Is the CCSD density matrix that of any state? H₃GeCl with Ge–Cl at 4.3 Å, (8e, 8o)

The model geometry is C3v, with these bond lengths in Å: Ge–Cl 2.16; each Ge–H 1.53. Angle: H1–Ge–H2 111°. From there Ge–Cl is set to 4.3 Å, the pieces moving rigidly. H is the Coulomb Hamiltonian of 8 electrons in the 8 natural orbitals of a ¹A′ CASSCF/cc-pVDZ solution, with 22 inner orbitals (16 a′, 6 a″) kept full. This finite model is defined by its integrals in double precision, and its lower bounds say nothing about the continuum.

Orbitals (Cs labels; main atomic weights):
1 (a′): σ(Ge–H); Ge 4s 54%, H 1s 43%
2 (a′): σ(Ge–H1); Ge 4p 42%, H1 1s 38%
3 (a″): σ(Ge–H2, Ge–H3); H2/H3 1s 57%, Ge 4p 42%
4 (a′): σ(Ge–Cl); Cl 3p 56%, Ge 4p 37%
5 (a′): σ*(Ge–Cl); Cl 3p 44%, Ge 4p 44%
6 (a′): σ*(Ge–H); H 1s 48%, Ge 4s 32%
7 (a′): σ*(Ge–H1); Ge 4p 55%, H1 1s 28%
8 (a″): σ*(Ge–H2, Ge–H3); Ge 4p 55%, H2/H3 1s 42%

The determinant Φ with occupations |22220000⟩ lies at −2536.3881 hartree. E is H's lowest singlet eigenvalue, in millihartree (mEh) from there, and −E will be called the correlation energy. Which positivity conditions do the CCSD moments break, and does that take the CCSD energy below E?

Energy bounds are rounded outwards (lower ones down, upper ones up), and the Hartree–Fock, MP2, CCSD and CCSD(T) energies towards E. The bounds' gaps, and the percentages that follow, come from the printed numbers.

⟨H⟩ is linear in the one- and two-electron density matrices (the moments), so its minimum under conditions that every state obeys is a lower bound, here certified in interval arithmetic. The minimizing moments are called the optimum. With annihilators a, occupations n = a†a and their total N, ⟨B†B⟩ ≥ 0 for any linear combination B of monomials aa (D), a†a† (Q) or a†a (G). For aaa (T1) or a†aa (T2), the three-electron terms cancel in ⟨B†B + BB†⟩ ≥ 0. The moments are spin-invariant, and obey the sum rules ⟨X(N − 8)⟩ = ⟨XS_z⟩ = 0 for X = 1 or a†a.

Full CI (924 ¹A′ functions) gives a state Ψ with the leading weights |22220000⟩ 0.630, |22202000⟩ 0.333, |11220110⟩ 0.0023, |12120101⟩ 0.0023, |20220020⟩ 0.0021, |22020002⟩ 0.0021. Ψ proves E ≤ −160.506 and is numerically exact, so a lower bound's gap to that is its own slack. MP2, CCSD (iterated from the CISD amplitudes) and CCSD(T) are floating-point values for the same H, on the restricted Hartree–Fock solution that Φ relaxes to. Its HOMO–LUMO gap is 0.19 hartree. In mEh from Φ, it lies at −24.468, MP2 at −97.987, CCSD at −157.807 and CCSD(T) at −161.845.

The CCSD moments are symmetrized matrix elements between its left (Λ) and right states. They obey the sum rules and give its energy, but since the two states differ, squares need not be positive. Like the optima, they are uncertified. In this selection, n with no arrow counts both spins, and S is an orbital's spin.
rounded mean of | Ψ | CCSD | DQG+T1+T2 | DQG
n₁ | 1.985 | 1.986 | 1.985 | 1.973
n₂, n₃ | 1.971 | 1.973 | 1.971 | 1.968
n₄ | 1.309 | 1.329 | 1.308 | 1.322
n₅ | 0.693 | 0.673 | 0.693 | 0.682
n₆ | 0.030 | 0.028 | 0.030 | 0.033
n₇, n₈ | 0.020 | 0.019 | 0.020 | 0.027
a†₅↑a†₅↓a₄↓a₄↑ | −0.472 | −0.470 | −0.472 | −0.470
a†₇↑a†₇↓a₂↓a₂↑ | −0.057 | −0.057 | −0.057 | −0.066
a†₆↑a†₆↓a₂↓a₂↑ | −0.050 | −0.050 | −0.050 | −0.057
S₆·S₇ | −0.005 | −0.005 | −0.005 | −0.001

An eigenvalue is the least value of a condition's mean square over B with coefficients of norm 1. For the CCSD moments:
condition | eigenvalue | its operator B
D | −0.0011 | 0.55 a₆↓a₅↑ − 0.55 a₆↑a₅↓ + 0.28 a₅↓a₄↑ − 0.28 a₅↑a₄↓ + 0.25 a₆↓a₆↑ + …
Q | −0.00056 | 0.56 a†₃↑a†₄↓ − 0.56 a†₃↓a†₄↑ + 0.32 a†₂↑a†₃↓ − 0.32 a†₂↓a†₃↑ + 0.28 a†₁↑a†₃↓ + …
G | −0.0011 | 0.48 a†₄↑a₆↑ + 0.48 a†₄↓a₆↓ + 0.27 a†₄↑a₅↑ + 0.27 a†₄↓a₅↓ − 0.22 a†₂↑a₇↑ + …
T1 | −0.00047 | 0.45 a₅↑a₄↓a₄↑ − 0.45 a₅↑a₄↓a₁↑ + 0.32 a₅↓a₄↑a₁↑ + 0.28 a₆↑a₄↓a₄↑ − 0.24 a₆↑a₅↑a₄↓ + …
T2 | −0.0062 | 0.56 a†₄↓a₅↓a₅↑ − 0.44 n₅↑a₄↑ − 0.44 n₅↓a₄↑ + 0.32 n₄↓a₄↑ − 0.19 n₆↓a₄↑ + …

CCSD violates D, for example on orbitals 5 [σ*(Ge–Cl)] and 6 [σ*(Ge–H)]. For B = a₆↑a₅↑, B†B = n₅↑n₆↑ has the mean 0.0050 in Ψ, but −0.0003 in CCSD.

CCSD violates Q, for example on orbitals 2 [σ(Ge–H1)] and 4 [σ(Ge–Cl)]. For B = a†₂↑a†₄↑, B†B = (1−n₂↑)(1−n₄↑) = 1 − n₂↑ − n₄↑ + n₂↑n₄↑ has the mean 0.0047 in Ψ, but −0.0003 in CCSD.

CCSD violates G, for example on orbitals 2 [σ(Ge–H1)], 5 [σ*(Ge–Cl)] and 6 [σ*(Ge–H)]. Take B₁ = a†₂↑a₆↓ and B₂ = a†₂↑a₅↓.
rounded mean of | Ψ | CCSD
B₁†B₁ = (1−n₂↑)n₆↓ = n₆↓ − n₂↑n₆↓ | 0.00558 | 0.00524
B₂†B₂ = (1−n₂↑)n₅↓ = n₅↓ − n₂↑n₅↓ | 0.00532 | 0.00028
B₁†B₂ = (1 − n₂↑)a†₆↓a₅↓ | −0.00143 | −0.00173
In the last column the cross term's size exceeds the Cauchy–Schwarz limit √(0.00524×0.00028) = 0.00121. For B = B₁ + 3B₂, ⟨B†B⟩ = 0.00524 + 9×0.00028 − 6×0.00173 = −0.00262, against 0.04488 in Ψ.

CCSD violates T1, for example on orbitals 1 [σ(Ge–H)], 4 [σ(Ge–Cl)], 5 [σ*(Ge–Cl)] and 6 [σ*(Ge–H)]. Take B₁ = a₆↑a₄↓a₁↑, B₂ = a₆↓a₄↑a₁↑, B₃ = a₅↓a₄↑a₁↑ and B₄ = a₅↑a₄↓a₁↑ (braces are anticommutators).
rounded mean of | Ψ | CCSD
{B₁†, B₁} = n₁↑n₄↓n₆↑ + (1−n₁↑)(1−n₄↓)(1−n₆↑) = 1 − n₁↑ − n₄↓ − n₆↑ + n₁↑n₄↓ + n₁↑n₆↑ + n₄↓n₆↑ | 0.00873 | 0.01082
{B₂†, B₂} = n₁↑n₄↑n₆↓ + (1−n₁↑)(1−n₄↑)(1−n₆↓) | 0.00857 | 0.01075
{B₃†, B₃} = n₁↑n₄↑n₅↓ + (1−n₁↑)(1−n₄↑)(1−n₅↓) | 0.00188 | 0.00131
{B₄†, B₄} = n₁↑n₄↓n₅↑ + (1−n₁↑)(1−n₄↓)(1−n₅↑) | 0.00185 | 0.00127
{B₁†, B₂} = [n₁↑ + (1−n₁↑)]a†₄↓a†₆↑a₆↓a₄↑ = a†₄↓a†₆↑a₆↓a₄↑ | −0.00010 | 0.00002
{B₁†, B₃} = [n₁↑ + (1−n₁↑)]a†₄↓a†₆↑a₅↓a₄↑ = a†₄↓a†₆↑a₅↓a₄↑ | 0.00013 | 0.00025
{B₁†, B₄} = [n₁↑n₄↓ − (1−n₁↑)(1−n₄↓)]a†₆↑a₅↑ = −(1 − n₁↑ − n₄↓)a†₆↑a₅↑ | −0.00263 | −0.00329
{B₂†, B₃} = [n₁↑n₄↑ − (1−n₁↑)(1−n₄↑)]a†₆↓a₅↓ = −(1 − n₁↑ − n₄↑)a†₆↓a₅↓ | −0.00292 | −0.00352
{B₂†, B₄} = [n₁↑ + (1−n₁↑)]a†₄↑a†₆↓a₅↑a₄↓ = a†₄↑a†₆↓a₅↑a₄↓ | 0.00013 | 0.00025
{B₃†, B₄} = [n₁↑ + (1−n₁↑)]a†₄↑a†₅↓a₅↑a₄↓ = a†₄↑a†₅↓a₅↑a₄↓ | 0.00009 | 0.00015
For B = B₁ − B₂ − 3B₃ + 3B₄, the last column gives ⟨B†B + BB†⟩ = 0.01082 + 0.01075 + 9×0.00131 + 9×0.00127 − 2×0.00002 − 6×0.00025 − 6×0.00329 − 6×0.00352 − 6×0.00025 − 18×0.00015 = −0.00181, against 0.01459 in Ψ.

CCSD violates T2, for example on orbitals 4 [σ(Ge–Cl)], 5 [σ*(Ge–Cl)] and 6 [σ*(Ge–H)]. Take B₁ = a†₄↓a₅↓a₅↑, B₂ = n₄↓a₄↑, B₃ = n₅↓a₄↑ and B₄ = n₆↓a₄↑, with {B₁†, B₄} = 0.
rounded mean of | Ψ | CCSD
{B₁†, B₁} = (1−n₄↓)n₅↑n₅↓ + n₄↓(1−n₅↑)(1−n₅↓) = n₄↓ − n₄↓n₅↑ − n₄↓n₅↓ + n₅↑n₅↓ | 0.9940 | 0.9956
{B₂†, B₂} = n₄↑n₄↓ + (1−n₄↑)n₄↓ | 0.6543 | 0.6643
{B₃†, B₃} = n₄↑n₅↓ + (1−n₄↑)n₅↓ | 0.3466 | 0.3365
{B₄†, B₄} = n₄↑n₆↓ + (1−n₄↑)n₆↓ | 0.0150 | 0.0140
{B₁†, B₂} = a†₅↑a†₅↓a₄↓a†₄↓a₄↓a₄↑ = a†₅↑a†₅↓a₄↓a₄↑ | −0.4721 | −0.4701
{B₁†, B₃} = a†₅↓a₅↓a₄↑a†₅↑a†₅↓a₄↓ = −a†₅↑a†₅↓a₄↓a₄↑ | 0.4721 | 0.4701
{B₂†, B₃} = n₄↑n₄↓n₅↓ + (1−n₄↑)n₄↓n₅↓ = n₄↓n₅↓ | 0.0023 | 0.0017
{B₂†, B₄} = n₄↑n₄↓n₆↓ + (1−n₄↑)n₄↓n₆↓ = n₄↓n₆↓ | 0.0094 | 0.0139
{B₃†, B₄} = n₄↑n₅↓n₆↓ + (1−n₄↑)n₅↓n₆↓ = n₅↓n₆↓ | 0.0050 | −0.0003
For B = 7B₁ + 5B₂ − 10B₃ − 5B₄, the last column gives ⟨B†B + BB†⟩ = 49×0.9956 + 25×0.6643 + 100×0.3365 + 25×0.0140 − 70×0.4701 − 140×0.4701 − 100×0.0017 − 50×0.0139 − 100×0.0003 = −0.2241, against 0.7575 in Ψ.

The lower bounds L are:
conditions | L | gap over −E | seconds
DQ | −243.633 | 52% | 0.1
DQG | −173.481 | 8.1% | 0.2
DQG+T1 | −163.567 | 1.9% | 0.5
DQG+T1+T2 | −160.704 | 0.12% | 5.0
Each comes with an identity ⟨H⟩ − L = a sum of squares, which holds for any moments that obey the sum rules. Split by condition, the certificates found give, in mEh:
certificate | moments | D | Q | G | T1 | T2 | rounding | ⟨H⟩ − L
DQ | Ψ | 46.118 | 37.009 | – | – | – | 0.000 | 83.127
DQ | CCSD | 47.315 | 38.512 | – | – | – | −0.001 | 85.826
DQG | Ψ | 2.870 | 2.357 | 7.747 | – | – | 0.001 | 12.975
DQG | CCSD | 3.099 | 2.873 | 9.702 | – | – | 0.000 | 15.674
DQG+T1 | Ψ | 0.122 | 0.196 | 0.678 | 2.064 | – | 0.001 | 3.061
DQG+T1 | CCSD | 0.360 | 0.388 | 2.289 | 2.723 | – | 0.000 | 5.760
DQG+T1+T2 | Ψ | 0.004 | 0.011 | 0.002 | 0.001 | 0.178 | 0.002 | 0.198
DQG+T1+T2 | CCSD | 0.079 | 0.368 | 0.033 | 0.014 | 2.403 | 0.000 | 2.897

CCSD is at least 2.699 mEh above E (about 1.7% of −E), although no state has its moments. Only DQG+T1+T2 shows that CCSD(T) is below E, and puts it at least 1.141 mEh below (about 0.71% of −E). MP2 is at least 62.519 mEh above E (about 39% of −E).